Sums of squares for a spin-½ chain with XIX, XX and Z terms

Each site n ∈ ℤ has a spin ½, with Pauli matrices Xₙ, Yₙ, Zₙ, and

H = Σₙ [XₙXₙ₊₂ + XₙXₙ₊₁ + 0.75 Zₙ].

Bound the ground-state energy per site, e, by writing H as a constant plus squares.

Bounds are rounded outwards (lower ones down, upper ones up), but values after ≈ are rounded to the nearest. Gaps come from the printed numbers.

Term by term, e ≥ −2.75. Anticommuting terms do better: (X₁X₃ + 0.75Z₁)² = 1.5625, which leaves X₁X₂, so e ≥ −1.25 − 1 = −2.25.

A square A†A has a nonnegative mean, and a Pauli string's lies in [−1, 1]. Write ≃ for equality once summed over translates.
A = 7X₁ + 4X₂ + 9X₃ − 5iY₃ has A†A = 171 + 90Z₃ + 56X₁X₂ + 72X₂X₃ + 126X₁X₃ ≃ 171 + 90Z₁ + 128X₁X₂ + 126X₁X₃.
The summand of H is then ≃ (1/128) A†A − 171/128 + (3/64) Z₁ + (1/64) X₁X₃, so e ≥ −171/128 − 3/64 − 1/64 = −179/128 ≈ −1.3984.

A better choice:
B = Z₂ + 2Y₂Y₃ − 3iX₁Y₂Z₃ − 2Y₁Y₂Z₃ has B†B = 18 + 12Z₁ + 12X₁X₃ − 6X₁X₂Z₃.
C = 3Z₂ − 2Y₂Y₃ + 5Z₂Z₃ + 2iX₁Y₂Z₃ + 4iX₁Z₂Y₃ has C†C = 58 + 30Z₃ + 36X₁X₂ + 36X₂X₃ + 48X₁X₃ + 12X₁X₂Z₃ ≃ 58 + 30Z₁ + 72X₁X₂ + 48X₁X₃ + 12X₁X₂Z₃.
The summand of H is then ≃ (1/36) B†B + (1/72) C†C − 47/36, so e ≥ −47/36 ≈ −1.3056.

A better choice:
D = 12 + 12Z₃ + 4X₂X₃ + 3X₃X₄ + 7iX₁Y₃ + 5X₃X₅ has D†D = 387 + 288Z₃ + 96X₂X₃ + 72X₃X₄ + 30X₄X₅ + 168X₁X₃ + 24X₂X₄ + 120X₃X₅ + 40X₂X₅ − 56X₁X₂Z₃ − 42X₁Z₃X₄ − 70X₁Z₃X₅ ≃ 387 + 288Z₁ + 198X₁X₂ + 312X₁X₃ + 40X₁X₄ − 56X₁X₂Z₃ − 42X₁Z₃X₄ − 70X₁Z₃X₅.
E = 5 − X₂X₃ − 3X₃X₄ + 10X₁X₃ − 3iX₁Y₃ − 5iY₁X₃ has E†E = 169 + 100Z₁ + 60Z₃ − 20X₁X₂ − 10X₂X₃ − 30X₃X₄ + 100X₁X₃ + 30Z₁Z₃ + 6X₂X₄ − 60X₁X₄ − 6X₁X₂Z₃ − 18X₁Z₃X₄ ≃ 169 + 160Z₁ − 60X₁X₂ + 106X₁X₃ + 30Z₁Z₃ − 60X₁X₄ − 6X₁X₂Z₃ − 18X₁Z₃X₄.
F = 5 + 2Z₅ + 3X₃X₄ + 3X₄X₅ − 2iX₁Y₃ + iY₁X₃ + 4X₃X₅ has F†F = 68 + 20Z₅ + 54X₃X₄ + 54X₄X₅ − 4Z₁Z₃ + 58X₃X₅ + 12X₃X₄Z₅ + 12X₁Z₃X₄ + 16X₁Z₃X₅ ≃ 68 + 20Z₁ + 108X₁X₂ + 58X₁X₃ − 4Z₁Z₃ + 12X₁X₂Z₃ + 12X₁Z₃X₄ + 16X₁Z₃X₅.
The summand of H is then ≃ 0.00156 D†D + 0.00101 E†E + 0.007 F†F − 1.25041 − 0.00088 Z₁ − 0.00428 X₁X₂ + 0.00022 X₁X₃ − 0.0023 Z₁Z₃ − 0.0018 X₁X₄ + 0.00942 X₁X₂Z₃ − 0.0003 X₁Z₃X₄ − 0.0028 X₁Z₃X₅, so e ≥ −1.27241, after subtracting the sizes of the leftover strings.

Matrix-product states of bond dimension χ give e ≤ −1.147 (χ = 2), −1.170 (χ = 4), −1.173 (χ = 8) and −1.174 (χ = 16 to 32). From its unrounded means, the best has ⟨D†D⟩ = 15.3, ⟨E†E⟩ = 18 and ⟨F†F⟩ = 4.7. With their weights these contribute 0.024 + 0.018 + 0.033 = 0.075 to its excess of about 0.098 over −1.27241, and the leftover strings the rest. The best product state found has −1.1406, which puts the correlation energy at about 0.0334. Gaps to −1.174 below are fractions of that.

A semidefinite program finds the best squares built from all strings, of limited length, in a window of sites, with leftover terms of H bounded by their size:

most factors | most sites spanned | window | strings | e ≥ | gap | time
1 | 1 | 4 | 13 | −1.332 | 473% | 0.01 s
1 | 1 | 12 | 37 | −1.295 | 362% | 0.02 s
2 | 2 | 4 | 40 | −1.317 | 428% | 0.02 s
2 | 2 | 10 | 112 | −1.282 | 323% | 0.1 s
2 | 3 | 6 | 100 | −1.210 | 108% | 0.08 s
3 | 3 | 4 | 112 | −1.265 | 272% | 0.07 s
3 | 3 | 6 | 208 | −1.204 | 90% | 0.5 s
2 | 3 | 10 | 184 | −1.198 | 72% | 0.4 s
3 | 3 | 8 | 304 | −1.195 | 63% | 4 s
3 | 4 | 6 | 397 | −1.202 | 84% | 5 s

So −1.195 ≤ e ≤ −1.174. The lower bound comes from the row (3, 3, 8), by a separate certificate that is not printed. The row (2, 3, 10) falls from −1.198 to −1.259 when the squares may not use XₙXₙ₊₂ anywhere, −1.259 without XₙXₙ₊₁, −1.203 without the identity, −1.202 without XₙYₙ₊₂, −1.202 without YₙXₙ₊₂, −1.200 without Zₙ, −1.200 without Yₙ and −1.200 without Xₙ. Other strings, which it uses no more than these, were not tested.

uncertified mean | best row's optimum | trial state
XₙXₙ₊₂ | −0.636 | −0.644
XₙXₙ₊₁ | −0.113 | −0.108
Zₙ | −0.595 | −0.563
ZₙZₙ₊₂ | 0.525 | 0.447
XₙXₙ₊₃ | 0.277 | 0.251
XₙXₙ₊₁Zₙ₊₂ | 0.193 | 0.175
XₙZₙ₊₂Xₙ₊₃ | −0.195 | −0.174
XₙZₙ₊₂Xₙ₊₄ | −0.081 | −0.076